Casimir inequalities for a spin-(1, ½, 1) Heisenberg strip with three sites, one square and four pentagons per cell

Each cell n ∈ ℤ has spins aₙ, bₙ and cₙ of lengths 1, ½ and 1 (ħ = 1), and

H = Σₙ [aₙ·bₙ + aₙ·cₙ + cₙ·bₙ₊₁ + bₙ·aₙ₊₁ + cₙ·cₙ₊₁].

Bound the ground-state energy per cell, e, in exact rationals by adding angular momenta.

Bounds and percentage ranges are rounded outwards (lower ends down, upper ends up), but a fraction's decimal after ≈ is rounded to the nearest. The gap and percentages come from the printed bounds.

Averaged over n, let x = ⟨aₙ·bₙ⟩, y = ⟨aₙ·cₙ⟩, z = ⟨cₙ·bₙ₊₁⟩, u = ⟨bₙ·aₙ₊₁⟩ and v = ⟨cₙ·cₙ₊₁⟩, so that e = x + y + z + u + v. A block here is two groups of spins, with one coupling inside each and one between them. The pairs in a group of total length A add up to [A(A + 1) − Σs(s + 1)]/2, and groups of lengths A ≥ B have a scalar product in [−B(A + 1), AB]. A block's lowest level is a linear inequality on the means, and a linear program combines these.

Single bonds give x ≥ −1, y ≥ −2, z ≥ −1, u ≥ −1 and v ≥ −2, so e ≥ −1 − 2 − 1 − 1 − 2 = −7.

Blocks of three spins:
- b₂·(c₁ + a₂) ≥ −½×(2 + 1), so x + z ≥ −3/2 (the last optimum had −2).
- b₁·(a₁ + a₂) ≥ −½×(2 + 1), so x + u ≥ −3/2 (was −2).
- c₂·(c₁ + a₂) ≥ −1×(2 + 1), so y + v ≥ −3 (was −4).
- b₂·(c₁ + a₃) ≥ −½×(2 + 1), so z + u ≥ −3/2 (was −2).
Then e = (1/2)(x + z) + (1/2)(x + u) + (y + v) + (1/2)(z + u) ≥ −3/4 − 3/4 − 3 − 3/4 = −21/4 = −5.25. An optimal point is x = −3/4, y = −7/4, z = −3/4, u = −3/4, v = −5/4.

Blocks of four spins:
- a₂·(b₁ + b₂ + c₂) ≥ −1×(2 + 1), so x + y + u ≥ −3 (was −13/4).
- b₂·(c₁ + a₂ + a₃) ≥ −½×(3 + 1), so x + z + u ≥ −2 (was −9/4).
- c₁·(a₁ + b₂ + c₂) ≥ −1×(5/2 + 1), so y + z + v ≥ −7/2 (was −15/4).
- c₂·(c₁ + a₂ + c₃) ≥ −1×(3 + 1), so y + 2v ≥ −4 (was −17/4).
Then e = (1/3)(x + y + u) + (2/3)(x + z + u) + (1/3)(y + z + v) + (1/3)(y + 2v) ≥ −1 − 4/3 − 7/6 − 4/3 = −29/6 ≈ −4.8333. An optimal point is x = −5/6, y = −5/3, z = −2/3, u = −1/2, v = −7/6.

Blocks of five spins:
- c₂·(c₁ + a₂ + b₃ + c₃) ≥ −1×(7/2 + 1), so y + z + 2v ≥ −9/2 (was −14/3).
Then e = (1/2)(x + y + u) + (1/2)(x + z + u) + (1/2)(y + z + 2v) ≥ −3/2 − 1 − 9/4 = −19/4 = −4.75. An optimal point is x = −1/2, y = −7/4, z = −3/4, u = −3/4, v = −1. Such blocks of six gain nothing in x, y, z, u and v alone.

Bring in the uncoupled p = ⟨bₙ·cₙ⟩ and q = ⟨cₙ·aₙ₊₁⟩, which must cancel in the end:
- (c₁ + a₂ + b₂ + c₂)² ≥ 3/4 (spin ½ or more) puts its six pairs' sum at or above (3/4 − 3×2 − 3/4)/2, so x + y + z + v + p + q ≥ −3.
- With b₁ + a₂ of length ½ or 3/2, −3 c₁·(b₁ + a₂) + 2 b₁·a₂ is at least −3/2 − 2 = −7/2 or −9/2 + 1 = −7/2, so 2u − 3p − 3q ≥ −7/2.
Then e = (x + y + z + v + p + q) + (1/3)u + (1/3)(2u − 3p − 3q) ≥ −3 − 1/3 − 7/6 = −9/2 = −4.5. An optimal point is x = −1/2, y = −3/2, z = −1/2, u = −1, v = −1, p = 1/14, q = 3/7.

Bring in the uncoupled r = ⟨aₙ·aₙ₊₁⟩ and t = ⟨cₙ·aₙ₊₂⟩, which must cancel in the end:
- With c₁ + a₂ + c₂ + a₃ of length 0, 1, 2, 3 or 4, 4 b₂·(c₁ + a₂ + c₂ + a₃) + c₁·a₂ + c₁·c₂ + c₁·a₃ + a₂·c₂ + a₂·a₃ + c₂·a₃ is at least −4, −7, −7, −6 or −4, so 4x + y + 4z + 4u + v + 4p + 2q + r + t ≥ −7.
- With c₁ + a₂ + a₃ of length 0, 1, 2 or 3, 6 b₂·(c₁ + a₂ + a₃) + c₁·a₂ + c₁·a₃ + a₂·a₃ is at least 0 − 3 = −3, −6 − 2 = −8, −9 + 0 = −9 or −12 + 3 = −9, so 6x + 6z + 6u + q + r + t ≥ −9.
- With c₁ + a₂ of length 0, 1 or 2, 2 c₂·(c₁ + a₂) + c₁·a₂ is at least 0 − 2 = −2, −4 − 1 = −5 or −6 + 1 = −5, so 2y + 2v + q ≥ −5.
- With c₁ + a₂ + c₂ of length 0, 1, 2 or 3, −a₃·(c₁ + a₂ + c₂) + c₁·a₂ + c₁·c₂ + a₂·c₂ is at least 0 − 3 = −3, −1 − 2 = −3, −2 + 0 = −2 or −3 + 3 = 0, so y + v − r − t ≥ −3.
Then e = (7/96)(4x + y + 4z + 4u + v + 4p + 2q + r + t) + (7/12)(x + y + z + v + p + q) + (1/48)(6x + 6z + 6u + q + r + t) + (1/8)(2y + 2v + q) + (3/32)(y + v − r − t) + (7/24)(2u − 3p − 3q) ≥ −49/96 − 7/4 − 3/16 − 5/8 − 9/32 − 49/48 = −35/8 = −4.375. An optimal point is x = −3/5, y = −8/5, z = −2/5, u = −5/8, v = −23/20, p = 1/4, q = 1/2, r = −1/10, t = 7/20.

All two-group blocks of up to six among seven consecutive spins (ordered a₁, b₁, c₁, a₂, …), with 18 unknowns, give e ≥ −4.0385 from 9 inequalities, a separate certificate that is not printed. The uncoupled p, q, r and t were picked with hindsight, by trying subsets of the means in this program's certificate.

From above, take products of blocks in which two groups at full length are coupled to their least total spin. The projection theorem gives the moments, and a bond between blocks has their product. Periods of 1, 2 and 3 cells were searched.
- Single spins, repeated every two cells: point a₁, b₂, c₂ up and b₁, c₁, a₂ down. Then x = −1/2, y = −1, z = −1/2, u = 1/2 and v = −1, so e ≤ −5/2 = −2.5.
- Pairs, repeated every two cells: couple a₁ with b₁ to total spin ½, pointing up, so that ⟨a₁·b₁⟩ = −1, ⟨aᶻ₁⟩ = 2/3 and ⟨bᶻ₁⟩ = −1/6; likewise a₂ with b₂, pointing down; point c₂ up and c₁ down. Then x = −1, y = −2/3, z = −1/6, u = 1/9 and v = −1, so e ≤ −49/18 ≈ −2.7222.
- Up to five spins, repeated every three cells: couple a₁ + b₂ (spin 3/2) with b₁ + c₁ (spin 3/2) to a singlet, so that, for example, ⟨a₁·c₁⟩ = −5/3, ⟨b₁·b₂⟩ = −5/12 and ⟨a₁·b₁⟩ = −5/6; couple a₂ + b₃ + c₃ (spin 5/2) with c₂ + a₃ (spin 2) to total spin ½, pointing up, so that, for example, ⟨c₂·b₃⟩ = −7/10, ⟨a₂·c₂⟩ = −7/5, ⟨bᶻ₃⟩ = 7/30, ⟨aᶻ₂⟩ = 7/15 and ⟨cᶻ₂⟩ = −1/3. Then x = (−5/6 + 0 − 7/10)/3 = −23/45, y = (−5/3 − 2×7/5)/3 = −67/45, z = (−5/6 − 7/10 + 0)/3 = −23/45, u = 0 and v = (2×0 − 7/5)/3 = −7/15, so e ≤ −134/45 ≈ −2.9778.

Numerically, locally translation-invariant density matrices on 8 spins certify e ≥ −3.700 (1 s for the best cluster tried), and a matrix-product state of bond dimension 32 certifies e ≤ −3.624 (2 s). The gap between the rational bounds −4.0385 (from all two-group blocks) and −134/45 is 1.06, about 29% of |e| ≈ 3.624. By the numerical bounds, the rational lower bound's own error is 31 to 40% of that gap.

The matrix-product state has x = −0.876, y = −1.371, z = −0.475, u = 0.088, v = −0.991, p = 0.391, q = 0.752, r = −0.498 and t = −0.454 (uncertified). Its excess over −35/8 is the sum of each inequality's slack times its multiplier:

inequality | slack | multiplier | product
4x + y + 4z + 4u + v + 4p + 2q + r + t ≥ −7 | 1.702 | 7/96 | 0.124
x + y + z + v + p + q ≥ −3 | 0.430 | 7/12 | 0.251
6x + 6z + 6u + q + r + t ≥ −9 | 1.222 | 1/48 | 0.025
2y + 2v + q ≥ −5 | 1.028 | 1/8 | 0.129
y + v − r − t ≥ −3 | 1.590 | 3/32 | 0.149
2u − 3p − 3q ≥ −7/2 | 0.247 | 7/24 | 0.072

These products, from the rounded means, add up to 0.750.

With coupling J on the v bonds, e = x + y + z + u + Jv. Keep to coupled pairs. Other blocks then matter too:
- c₁·(a₁ + b₂) ≥ −1×(3/2 + 1), so y + z ≥ −5/2.
- c₂·(c₁ + c₃) ≥ −1×(2 + 1), so v ≥ −3/2.

J | optimal x, y, z, u, v | e ≥
0 to 1 | −1/2, −7/4, −3/4, −3/4, −1 | −15/4 − J
1 to 2 | −1/2, −3/2, −1/2, −1, −5/4 | −7/2 − (5/4)J
2 to 4 | −1/2, −1, −1/2, −1, −3/2 | −3 − (3/2)J